Beyond T2 with three-electron density matrices: acrolein (H₂CCHCHO), (8e, 7o)

The model geometry is planar Cs, with these bond lengths in Å: C1–C2 1.33; C2–C3 1.46; C3–O 1.20; C1–H1 1.08; C1–H2 1.08; C2–H3 1.08; C3–H4 1.11. Angles: C3–C2–C1 122°, O–C3–C2 125°, H3–C2–C1 122°, H1–C1–C2 122°, H2–C1–C2 121°, H4–C3–C2 114°. Dihedrals: O–C3–C2–C1 180°, C3–C2–C1–H1 180°. H is the Coulomb Hamiltonian of 8 electrons in the 7 natural orbitals of a ¹A′ CASSCF/cc-pVDZ solution, with 11 inner orbitals (11 a′) kept full. This finite model is defined by its integrals in double precision, and its lower bounds say nothing about the continuum.

Orbitals (Cs labels; main atomic weights):
1 (a′): nonbonding; O 2s 42%, O 2p 33%
2 (a′): σ(C2–H3); H3 1s 43%, C2 2p 40%
3 (a″): π(C–C, C–O); O 2p 33%, C3 2p 33%, C2 2p 22%
4 (a″): π(C1–C2); C1 2p 35%, O 2p 30%, C2 2p 28%
5 (a″): π*(C1–C2, C3–O); C1 2p 37%, C3 2p 22%, O 2p 20%
6 (a″): π*(C–C, C–O); C3 2p 37%, C2 2p 31%, O 2p 15%
7 (a′): σ*(C2–H3); H3 1s 54%, C2 2p 25%

The determinant Φ with occupations |2222000⟩ lies at −190.7756 hartree. E is H's lowest singlet eigenvalue, in millihartree (mEh) from there, and −E will be called the correlation energy. How much of the gap that the two-electron conditions leave do the four three-electron conditions close, and which of them matter?

Energy bounds are rounded outwards (lower ones down, upper ones up). The gaps and percentages that follow come from the printed numbers.

⟨H⟩ is linear in the one- and two-electron density matrices (the moments), so its minimum under conditions that every state obeys is a lower bound, here certified in interval arithmetic. The minimizing moments are called the optimum. With annihilators a, occupations n = a†a and their total N, ⟨B†B⟩ ≥ 0 for any linear combination B of monomials aa (D), a†a† (Q) or a†a (G). For aaa (T1) or a†aa (T2), the three-electron terms cancel in ⟨B†B + BB†⟩ ≥ 0. The moments are spin-invariant, and obey the sum rules ⟨X(N − 8)⟩ = ⟨XS_z⟩ = 0 for X = 1 or a†a.

Full CI (254 ¹A′ functions) gives a state Ψ with the leading weights |2222000⟩ 0.912, |2211110⟩ 0.030, |2220200⟩ 0.026, |2202200⟩ 0.0077, |2022002⟩ 0.0072, |2202020⟩ 0.0051. Ψ proves E ≤ −83.0218 and is numerically exact, so a lower bound's gap to that is its own slack. With two-electron moments alone:
conditions | E ≥ | gap | gap over −E | seconds
DQG | −86.68 | 3.6582 | 4.4% | 0.1
DQG+T1 | −83.673 | 0.6512 | 0.78% | 0.3
DQG+T1+T2 | −83.0576 | 0.0358 | 0.043% | 2.1

T1 and T2 each ask only that a sum of two squares be positive. With three-electron moments as further unknowns, each square can be held positive alone: ⟨B†B⟩ ≥ 0 for B of type aaa (D3) and a†a†a† (Q3), which add up to T1, and a†aa (E3) and a†a†a (F3), which add up to T2. The sum rules, now also with X = a†a†aa, tie the 56 electron triples to the 28 pairs. The unknowns grow from 353 to 3,871, and the new conditions are matrices of these sizes, by spatial symmetry.
operators | a′ | a″
D3, Q3, spin 1/2 | 56 | 56
D3, Q3, spin 3/2 | 19 | 16
E3, F3, spin 1/2 | 171 | 172
E3, F3, spin 3/2 | 75 | 72

Each line below adds some of them to DQG+T1+T2. An eigenvalue is the least value of a condition's mean square over B with coefficients of norm 1, and the last column has those below −10⁻⁵ of the conditions left out, at the optimum found. That optimum is uncertified. Its three-electron moments do not enter ⟨H⟩ and need not be unique, so one violated inequality can sometimes be mended at no cost, even where the whole condition cannot.
added | E ≥ | gap over −E | share of the DQG+T1+T2 gap closed | seconds | eigenvalues
D3 and Q3 | −83.0574 | 0.043% | 0.6% | 55 | E3 −0.0011, F3 −0.0011
E3 | −83.0320 | 0.012% | 72% | 55 | Q3 −0.00033, F3 −0.00037
F3 | −83.0260 | 0.0051% | 88% | 50 | D3 −0.00009, E3 −0.00010
E3 and F3 | −83.0229 | 0.0013% | 97% | 58 | –
all four | −83.0228 | 0.0012% | 97% | 59 | –

With D3 and Q3, the optimum violates E3, for example on orbitals 2 [σ(C2–H3)], 5 [π*(C1–C2, C3–O)] and 7 [σ*(C2–H3)]. Take B₁ = a†₇↓a₅↑a₂↑ and B₂ = a†₂↓a₇↑a₅↑.
rounded mean of | Ψ | optimum
B₁†B₁ = n₂↑n₅↑(1−n₇↓) = n₂↑n₅↑ − n₂↑n₅↑n₇↓ | 0.05164 | 0.05170
B₂†B₂ = (1−n₂↓)n₅↑n₇↑ | 0.00044 | 0.00033
B₁†B₂ = n₅↑a†₂↑a†₂↓a₇↓a₇↑ | −0.00473 | −0.00474
In the last column the cross term's size exceeds the Cauchy–Schwarz limit √(0.05170×0.00033) = 0.00413. For B = B₁ + 9B₂, ⟨B†B⟩ = 0.05170 + 81×0.00033 − 18×0.00474 = −0.00689, against 0.00214 in Ψ. T2 lets this pass, because the optimum's ⟨BB†⟩ is about 74, which makes up for it. Imposing this 2×2 block alone gains next to nothing.

With E3, the optimum violates F3, for example on orbitals 1 [nonbonding], 2 [σ(C2–H3)], 3 [π(C–C, C–O)] and 4 [π(C1–C2)]. Take B₁ = a†₁↑a†₂↑a₄↑ and B₂ = a†₁↑a†₃↓a₂↓.
rounded mean of | Ψ | optimum
B₁†B₁ = (1−n₁↑)(1−n₂↑)n₄↑ = n₄↑ − n₁↑n₄↑ − n₂↑n₄↑ + n₁↑n₂↑n₄↑ | 0.000016 | 0.000015
B₂†B₂ = (1−n₁↑)n₂↓(1−n₃↓) | 0.000015 | 0.000007
B₁†B₂ = −(1−n₁↑)a†₃↓a†₄↑a₂↓a₂↑ | 0.000001 | 0.000040
In the last column the cross term's size exceeds the Cauchy–Schwarz limit √(0.000015×0.000007) = 0.000010. For B = B₁ − B₂, ⟨B†B⟩ = 0.000015 + 0.000007 − 2×0.000040 = −0.000058, against 0.000029 in Ψ. T2 lets this pass, because the optimum's ⟨BB†⟩ is about 0.055, which makes up for it. Imposing this 2×2 block alone gains next to nothing.

The optima can be compared with Ψ. In this selection, n with no arrow counts both spins, and S is an orbital's spin.
rounded mean of | Ψ | all four | DQG+T1+T2 | DQG
n₁ | 1.998 | 1.998 | 1.998 | 1.997
n₂ | 1.982 | 1.982 | 1.982 | 1.980
n₃ | 1.938 | 1.938 | 1.938 | 1.937
n₄ | 1.903 | 1.903 | 1.902 | 1.897
n₅ | 0.105 | 0.105 | 0.105 | 0.109
n₆ | 0.057 | 0.057 | 0.057 | 0.060
n₇ | 0.018 | 0.018 | 0.018 | 0.020
a†₅↑a†₅↓a₄↓a₄↑ | −0.158 | −0.158 | −0.158 | −0.173
a†₇↑a†₇↓a₂↓a₂↑ | −0.088 | −0.088 | −0.088 | −0.093
a†₅↑a†₅↓a₃↓a₃↑ | −0.087 | −0.087 | −0.087 | −0.087
S₅·S₆ | −0.024 | −0.024 | −0.024 | −0.017
S₃·S₄ | −0.022 | −0.022 | −0.022 | −0.015

So −83.0228 ≤ E ≤ −83.0218. The three-electron conditions divide the gap by about 0.0358/0.0010 = 36, for 28 times the run time.